Exactly solvable pieces for the spin-2 Heisenberg model on the pendant-spin hyperoctagon lattice, J = (1, 1/3)

Spins 2 sit on the infinite hyperoctagon lattice with one extra site hanging from every site. Its 3D cell has eight sites (A1 to A4, B1 to B4), and A3(0,1,0) is A3 shifted by (0,1,0) cells. Each cell's ten bonds form two symmetry classes:
class 1, J₁ = 1: A1–A2, A1–A3(0,1,0), A1–A4(−1,0,−1), A2–A3, A2–A4(−1,0,0), A3–A4 (making a connected net)
class 2, J₂ = 1/3: A1–B1, A2–B3, A3–B2, A4–B4 (to the pendant sites, making dimers)
H = Σ J Sᵢ·Sⱼ counts each bond once, with ħ = 1. Bound the ground-state energy per site, e.

Decimal bounds are rounded outwards (lower ones down, upper ones up). Gaps and percentages come from the printed numbers.

Let cₖ be the mean of ⟨S·S⟩ over class k. The classes have 3/4 and 1/2 bonds per site, so e = (3/4)c₁ + (1/6)c₂. An operator inequality on a small piece, averaged over its symmetry copies, constrains c₁ and c₂ in any state. Minimizing e under such constraints gives a lower bound. A piece's sites are numbered as listed, and a sum of spins shares its letter with its quantum number.

Single bonds allow −6 ≤ c₁, c₂ ≤ 4, so e ≥ −11/2, with the optimum c = (−6, −6).

Stars.
(a) On the three-arm star {A1, A2, A3(0,1,0), A4(−1,0,−1)}, K = S₂+S₃+S₄ and T = S₁+K give S₁·K = (1/2)T(T+1) − (1/2)K(K+1) − 3, with minimum −14 at (K, T) = (6, 4) (next −12 at (5, 3), then −10 at (4, 2)). Its three bonds of class 1 give 3c₁ ≥ −14, which the last optimum's −18 violates.
(b) On the four-arm star {A1, A2, B1, A3(0,1,0), A4(−1,0,−1)}, K = S₂+S₃+S₄+S₅ and T = S₁+K give S₁·K = (1/2)T(T+1) − (1/2)K(K+1) − 3, with minimum −18 at (K, T) = (8, 6) (next −16 at (7, 5), then −14 at (6, 4)). Its bonds 1–2, 1–4, 1–5 (class 1) and 1–3 (class 2) give 3c₁ + c₂ ≥ −18, which the last optimum's −24 violates.
By (a) and (b), e = (1/12)(3c₁) + (1/6)(3c₁ + c₂) ≥ −7/6 − 3 = −25/6, now at c = (−14/3, −4).

Trial states give upper bounds.
Put A2, A4, B1 and B2 down and A1, A3, B3 and B4 up, reversing with each step along the first, second or third axis. Then 6 of 6 and 4 of 4 bonds are antiparallel, so c = (−4, −4) and e ≤ −11/3 < −3.6666.
On each antiparallel bond, with i up and j down, now apply exp(−2iθ SˣᵢSʸⱼ), and write s = sin θ, u = cos θ. These gates commute, and a partner of spin S shortens a site's mean spin by u^(2S). Summing 2S over a site's partners gives m = 16 (A1, A2, A3, A4) and 4 (B1, B2, B3, B4). With g = uᵐ⁻¹, a gated bond's ⟨S·S⟩ is multiplied by gᵢgⱼ + s(gᵢ + gⱼ):
  c₁ = −4u³⁰ − 8su¹⁵
  c₂ = −4u¹⁸ − 4su³ − 4su¹⁵
At s = 0.07, c ≈ (−4.2556, −4.3748) and e ≤ −3.9208.

Each row keeps the pieces above it, except in the last column. Gaps run from the exact fractions above to the −3.9208 of the gated state, relative to its magnitude.
pieces added | inequalities kept for these pieces (the strongest for each left side) | e ≥ | gap | e ≥ from these and single bonds
single bonds | 4 | −5.5000 | 40% | −5.5000
stars | 4 | −4.1667 | 6.3% | −4.1667
Of the inequalities kept in all rows together, two aren't printed above, as no bound in the table needs them.

So −4.1667 ≤ e ≤ −3.9208. The gated state leaves slack 1.2332 in (a) and 0.8584 in (b). Multiplied by 1/12 and 1/6, that is 42% and 58% of the gap of 0.2459. With e ≤ −3.9208, the inequalities above force −4.667 ≤ c₁ ≤ −3.894; c₂ ≤ −2.524.

Varying J₂ alone needs no new inequality. The bound is then a broken line:
J₂ | optimal c | e ≥
0 to 1/2 | (−14/3, −4) | −7/2 − 2J₂
1/2 to 2 | (−4, −6) | −3 − 3J₂